Entropy of a four-state model with exclusions on the square lattice

Each site of the infinite square lattice is in one of the states a, b, c, d. Nearest neighbours may not form the pairs ad, bb, bc, cc or dd, in either order. All allowed configurations have weight 1. Bound κ = lim Z^(1/N), where Z sums these weights on a rectangle of N sites with free boundaries. The entropy per site is ln κ.

Bounds are rounded outwards (lower ones down, upper ones up), and the gaps between them come from the printed numbers.

Let λₙ and μₙ be the growth factors of Z per row on an open strip and on a cylinder, with rows of n sites. Building Z column by column instead uses a matrix S that is symmetric, because the weights are mirror symmetric. Rayleigh's principle for S, with half of a strip as trial vector, gives κ^(n−m) ≥ λₙ/λₘ for odd m < n, and tr Sⁿ gives κⁿ ≤ μₙ for even n (Calkin–Wilf).

Each growth factor is the top eigenvalue of a transfer matrix T. Rows equivalent under spatial symmetry or exchanging b with c form one class, as do those joined by a slash, which continue alike. Entry (i, j) sums the weights of all rows of class j that can follow one of class i. Rows that are forbidden, or that nothing can follow, are left out.

Strip of 1, on a, b, d: T = [1 2 0; 1 0 1; 0 2 0] has the characteristic factor x³ − x² − 4x + 2, so λ₁ ≈ 2.3429.
Strip of 2, on aa, ab, bd: T = [1 4 0; 1 2 2; 0 2 2] has the characteristic factor x³ − 5x² + 8, so λ₂ ≈ 4.6262. Closing it changes nothing, so μ₂ = λ₂.
Strip of 3, on aaa, aab, aba, abd, bab/bac, bdb/bdc, dbd: T = [1 4 2 0 4 0 0; 1 2 2 2 0 0 0; 1 4 0 0 4 4 0; 0 2 0 0 4 4 0; 1 0 2 4 0 0 2; 0 0 2 4 0 0 2; 0 0 0 0 4 4 0] maps (43, 29, 47, 36, 37, 32, 30) to (401, 267, 435, 334, 341, 298, 276), so 276/30 ≤ λ₃ ≤ 401/43. Numerically, λ₃ ≈ 9.2556.
Cylinder of 3, on aaa, aab: T = [1 6; 1 4], so μ₃ = (5 + √33)/2 ≈ 5.3723.
Strip of 4, on aaaa, aaab, aaba, aabd, abab/abac, abdb/abdc, baab/baac, babd/bacd, bdbd/bdcd: T = [1 4 4 0 8 0 4 0 0; 1 2 4 2 4 0 0 4 0; 1 4 2 0 4 4 4 0 0; 0 2 0 0 4 4 4 0 0; 1 2 2 2 4 4 0 4 4; 0 0 2 2 4 4 0 4 4; 1 0 4 4 0 0 0 0 0; 0 2 0 0 4 4 0 4 4; 0 0 0 0 4 4 0 4 4] maps (42, 36, 37, 27, 49, 43, 16, 40, 36) to (790, 672, 692, 504, 914, 800, 298, 744, 672), so 744/40 ≤ λ₄ ≤ 790/42. Numerically, λ₄ ≈ 18.645.
Cylinder of 4, on aaaa, aaab, abab/abac, abdb/abdc, bdbd/bdcd: T = [1 8 8 0 0; 1 6 4 4 0; 1 4 4 8 4; 0 2 4 8 4; 0 0 4 8 4] maps (8, 7, 10, 9, 8) to (144, 126, 180, 158, 144), so 158/9 ≤ μ₄ ≤ 144/8. Numerically, μ₄ ≈ 17.815.

Each eigenvalue lies between a Rayleigh quotient and the largest ratio (Tv)ᵢ/vᵢ of a positive vector (Collatz–Wielandt), and what follows uses those enclosures unrounded, or the exact values. The table takes the best m, and gives the least gap so far in ln κ over the entropy, Δ ≈ 0.714 per site. The time at n = 5 includes finding μ₅.
n | m | κ ≥ | κ ≤ | gap/Δ | time
2 | 1 | 1.9745 | 2.1509 | 12% | <0.01 s
3 | 1 | 1.9875 | – | 11% | <0.01 s
4 | 3 | 2.0144 | 2.0545 | 2.8% | <0.01 s
5 | 3 | 2.0192 | – | 2.4% | 0.02 s
6 | 5 | 2.0306 | 2.0448 | 0.98% | 0.07 s
7 | 5 | 2.0327 | – | 0.83% | 0.06 s
8 | 7 | 2.0377 | 2.0430 | 0.36% | 2 s
9 | 7 | 2.0386 | – | 0.30% | 2 s

Parity matters here: μ₃^(1/3) = 1.751 is below κ. The trial vector may also weight the states a, b, c, d along each side of the strip: (1, 30, 30, 1) lifts √(λ₃/λ₁) from 1.9875 to 2.0156, and (1, 50, 50, 1) lifts √(λ₅/λ₃) from 2.0192 to 2.0394.

Altogether 2.0394 ≤ κ ≤ 2.0430, so 0.7126 ≤ ln κ ≤ 0.7145. With activities exp(∓0.2) for state a, μ₈ gives κ ≤ 1.9268 and κ ≤ 2.2075. By convexity, with κ ≥ 2.0394, its share ρ of the sites obeys 0.28 ≤ ρ ≤ 0.40.